13 repelling beads joined by 16 springs

Classical beads a to m move in three dimensions. Each of the springs ab, bc, bf, cd, cj, cm, de, df, fg, gh, gk, gm, hi, hj, jk, kl has the energy r²/2, and each of the 78 pairs of beads adds 1/r, r being their distance. Springs can cross. Enclose the lowest energy E₀.

Bounds are rounded outwards (lower ones down, upper ones up), the best c down, and energies in other dimensions up. Unless stated otherwise, gaps come from the printed bounds, and shares of the gap are rounded so that they add up.

For any w > 0, 1/r ≥ m(w) − wr²/2 with m = (3/2)w^(1/3), and equality at w = 1/r³. Giving each pair a weight w leaves Σ m(w) plus a quadratic form in the positions, with the matrix Ω = L − L(w), where L is the springs' graph Laplacian and L(w) that of the weights. So Ω ⪰ 0 proves E₀ ≥ Σ m(w).

Equal weights. The degrees are 1, 3, 4, 3, 1, 3, 4, 3, 1, 3, 3, 1, 2, and det(λ − L) = λ(λ − 2)²(λ − 6)(λ² − 3λ + 1)(λ² − 4λ + 2)²(λ³ − 11λ² + 35λ − 26). Its lowest nonzero root, 0.382, must cover the eigenvalue 13w of L(w), so w = 0.02938 (rounded down) and E₀ ≥ 36.10.

Paths. There are 16, 27, 21, 10, 4 pairs at graph distances D = 1, 2, 3, 4, 5. Try w = c/D³. By Cauchy–Schwarz a pair's r² is at most D times the sum of r² along a shortest path, so it loads each spring there by c/D², shared equally among such paths. The loads, divided by c, are
cj fg: 1 + 5/4 + (13/2)/9 + 4/16 + 2/25 = 3.3022
bc cd gh gk: 1 + 4/4 + (17/4)/9 + (5/2)/16 + 1/25 = 2.6685
bf df hj jk: 1 + 3/4 + (13/4)/9 + (5/2)/16 + 1/25 = 2.3074
cm gm: 1 + 4/4 + 2/9 = 2.2222
ab de hi kl: 1 + 2/4 + 4/9 + 3/16 + 2/25 = 2.2119
Loads up to 1 keep Ω ⪰ 0, so c ≈ 0.3028. The unrounded c gives m ≈ 1.00729, 0.50365, 0.33576, 0.25182, 0.20146 and E₀ ≥ 40.09. Testing Ω directly allows c = 0.4257, for 44.90.

Free weights. E is convex in the Gram matrix of the beads, so its minimum in 12 dimensions is easy to find, and its unrounded distances give the best w, here rounded down.
pairs | D | r | w | m | r in 3D
ab de hi kl | 1 | 1.326 | 0.428 | 1.1304 | 1.33
bc cd gh gk | 1 | 1.491 | 0.301 | 1.0053 | 1.45–1.53
bf df hj jk | 1 | 1.330 | 0.425 | 1.1278 | 1.31–1.35
cj fg | 1 | 1.739 | 0.19 | 0.8623 | 1.77
cm gm | 1 | 1.282 | 0.474 | 1.1695 | 1.25
ac ce gi gl | 2 | 2.756 | 0.0477 | 0.5440 | 2.71–2.80
af ef ij jl | 2 | 2.559 | 0.0596 | 0.5859 | 2.55–2.58
bd hk | 2 | 1.832 | 0.162 | 0.8177 | 1.77
bg ch ck dg | 2 | 2.610 | 0.0562 | 0.5746 | 2.65–2.69
bj dj fh fk | 2 | 2.921 | 0.0401 | 0.5134 | 2.74–3.20
bm dm hm km | 2 | 2.305 | 0.0816 | 0.6506 | 1.95–2.59
cf gj | 2 | 1.304 | 0.45 | 1.1495 | 1.29
cg | 2 | 1.715 | 0.198 | 0.8743 | 1.75
fm jm | 2 | 1.814 | 0.167 | 0.8260 | 1.77
ad be hl ik | 3 | 2.928 | 0.0398 | 0.5121 | 2.83–2.86
ag ci cl eg | 3 | 3.846 | 0.0175 | 0.3894 | 3.88–3.95
aj ej fi fl | 3 | 4.110 | 0.0144 | 0.3649 | 3.85–4.49
am em im lm | 3 | 3.499 | 0.0233 | 0.4284 | 3.05–3.90
bh bk dh dk | 3 | 3.609 | 0.0212 | 0.4151 | 3.25–3.85
fj | 3 | 2.425 | 0.0701 | 0.6185 | 2.44
ae il | 4 | 3.718 | 0.0194 | 0.4030 | 3.58
ah ak bi bl di dl eh ek | 4 | 4.766 | 0.00923 | 0.3146 | 4.26–5.15
ai al ei el | 5 | 5.838 | 0.00502 | 0.2568 | 5.05–6.35
Ω has the diagonal 0.322, 1.405, 1.843, 1.405, 0.322, 1.045, 1.843, 1.405, 0.322, 1.045, 1.405, 0.322, 0.298, and exact elimination finds only the positive pivots 0.322, 0.389, 0.866, 1.13, 0.003, 0.203, 0.238, 0.667, 0.003, 0.01, 0.03, 0.001. So E₀ ≥ 48.46. Weights of 14 digits (0.02 s) give 48.48, and with the best of 150 descents in 3D,
48.48 ≤ E₀ ≤ 48.65.

Relative to the upper bound, the gap is 26% with equal weights, 18% with paths, 7.7% with the best c and 0.35% with free weights. The relaxed optimum spans 5 dimensions (numerically), with Σx² = 41.5, 8.59, 8.59, 1.81, 1.47 along its principal axes. The trial has Σx² = 44.9, 15.3, 3.31. Of the gap, from unrounded values, 1.0% is the quadratic form Ω, and the tangents lose 99.0%, led by the rows of bm (35.1%), am (17.4%) and ah (10.2%). The best energies found in 1D (67.84) and in 2D (49.58) obey the same bound.